A ground-state bootstrap for a spin-½ chain with XXZ, ZXX, YY and X terms

Each site n ∈ ℤ has a spin ½, with Pauli matrices Xₙ, Yₙ, Zₙ, and

H = Σₙ [−XₙXₙ₊₁Zₙ₊₂ − ZₙXₙ₊₁Xₙ₊₂ − 0.5 (YₙYₙ₊₁ + Xₙ)].

Without a trial state, bound ⟨YₙYₙ₊₁⟩ and the energy per site, e, in every translation-invariant ground state.

Bounds are rounded outwards (lower ones down, upper ones up). Widths and percentages come from the printed bounds.

A ground state is stationary and no local operator A can lower its energy, so ⟨[H, A]⟩ = 0 and ⟨A†[H, A]⟩ ≥ 0. Here

[H, Xₙ] = 2i(0.5Yₙ₋₁Zₙ + 0.5ZₙYₙ₊₁ − Xₙ₋₂Xₙ₋₁Yₙ − YₙXₙ₊₁Xₙ₊₂),
[H, Yₙ] = 2i(−0.5Zₙ + Xₙ₋₂Xₙ₋₁Xₙ − Zₙ₋₂Xₙ₋₁Zₙ − Xₙ₋₁ZₙZₙ₊₁ − Zₙ₋₁ZₙXₙ₊₁ + XₙXₙ₊₁Xₙ₊₂ − ZₙXₙ₊₁Zₙ₊₂),
[H, Zₙ] = 2i(0.5Yₙ − 0.5Yₙ₋₁Xₙ − 0.5XₙYₙ₊₁ + Zₙ₋₂Xₙ₋₁Yₙ + Xₙ₋₁YₙZₙ₊₁ + Zₙ₋₁YₙXₙ₊₁ + YₙXₙ₊₁Zₙ₊₂).

A semidefinite program over locally translation-invariant density matrices on four spins gives only ⟨YₙYₙ₊₁⟩ ≥ −1. Each line adds one equation, or the real part of one inequality, rescaled and with its strings translated to the origin. It was picked for its gain and brevity, from up to 12 violated ones tried at that step. Its value at the previous optimum and the program's new bound follow.
- A = 3X₂ − iY₁Z₂: ⟨X₁ + 10Y₁Y₂ − 3Y₁Y₃ + 12X₁X₂Z₃ − 6X₁Z₂X₃ + 10Z₁X₂X₃⟩ ≥ 3 (was −13.00), and now ⟨YₙYₙ₊₁⟩ ≥ −0.850.
- A = Y₁Z₂: ⟨X₁ + 2X₁Z₂ − Y₁Y₂ + Z₁Z₂ + Y₁X₂Y₃ − 2X₁X₂X₃Z₄ − 2Y₁Y₂X₃Z₄ + 2Z₁X₂Z₃Z₄⟩ = 0 (was 0.85), and now ⟨YₙYₙ₊₁⟩ ≥ −0.844.
- A = Z₁Y₂: ⟨X₁ − Y₁Y₂ + 2Z₁X₂ + Z₁Z₂ + Y₁X₂Y₃ − 2Z₁X₂X₃X₄ − 2Z₁X₂Y₃Y₄ + 2Z₁Z₂X₃Z₄⟩ = 0 (was 1.61), and now ⟨YₙYₙ₊₁⟩ ≥ −0.752.
- A = X₁Y₂: ⟨Z₁ − X₁Z₂ − 2Z₁Z₂ + 2X₁X₃ − 2Z₁Z₃ + Y₁Z₂Y₃ + 2X₁X₂X₃X₄ − 2X₁X₂Y₃Y₄ − 2X₁Z₂X₃Z₄⟩ = 0 (was 1.18), and now ⟨YₙYₙ₊₁⟩ ≥ −0.746.

Starting afresh from e ≤ 1.616:
- A = X₁Y₂ + 3Y₁X₂: ⟨5X₁ − 3X₁X₂ + 10Y₁Y₂ + 22X₁X₂Z₃ − 6Y₁Y₂Z₃ + 38Z₁X₂X₃ − 6Z₁Y₂Y₃ + 6X₁X₂Z₄ + 6Z₁X₃X₄⟩ ≥ 0 (was −57.48), and now e ≤ 0.581.
- A = Y₁ − 2iX₁Z₂: ⟨5X₁ + 8Y₁Y₂ + 30X₁X₂Z₃ + 8Y₁Y₂Z₃ + 14Z₁X₂X₃ + 8Z₁Y₂Y₃ − 8X₁X₂Z₄⟩ ≥ 0 (was −22.57), and now e ≤ 0.303.
- A = X₂ − 2iY₁Z₂: ⟨4X₁ + 5Y₁Y₂ − 2Y₁Y₃ + 13X₁X₂Z₃ − 4X₁Z₂X₃ + 5Z₁X₂X₃⟩ ≥ 2 (was −3.72), and now e ≤ 0.191.
The short conditions tried left ⟨YₙYₙ₊₁⟩ ≤ 1 almost or wholly unchanged.

The state may be averaged over complex conjugation and over the Pauli strings that commute with H, which settles many equations. With the remaining ones that fit the window (for single strings A within it), and the inequalities of all A on k adjacent spins, the bounds are as follows. Widths are those of e, relative to the estimate |e| ≈ 1.53796 from the trial state below.

spins | k | equations | ⟨YₙYₙ₊₁⟩ | e | width / |e| | time
3 | 1 | 1 | −1 to 1 | −2.542 to 0.135 | 174% | 0.06 s
4 | 2 | 5 | −0.737 to 0.997 | −1.710 to −0.222 | 97% | 0.1 s
5 | 3 | 22 | −0.218 to 0.814 | −1.628 to −0.713 | 59% | 1 s
6 | 3 | 94 | −0.141 to 0.750 | −1.614 to −0.732 | 57% | 19 s

A matrix-product state of bond dimension 32 has ⟨YₙYₙ₊₁⟩ = 0.4817 and proves e ≤ −1.53796. On five spins:

conditions | ⟨YₙYₙ₊₁⟩
equations only | −0.892 to 0.975
equations, k = 1 | −0.741 to 0.974
equations, k = 2 | −0.704 to 0.971
equations, k = 3 | −0.218 to 0.814
e ≤ −1.53796 only | 0.291 to 0.777
equations, k = 3, e ≤ −1.53796 | 0.386 to 0.689

The interval from commutators, of width 1.032, is 2.1 times wider than the one from the trial energy, of width 0.486. On five spins positivity alone gives e ≥ −1.628, and commutators add nothing to these digits. Without a trial state, the best bounds are −0.141 ≤ ⟨YₙYₙ₊₁⟩ ≤ 0.750 and −1.614 ≤ e ≤ −0.732. They come from the first table's row for six spins. The programs' certificates are not printed.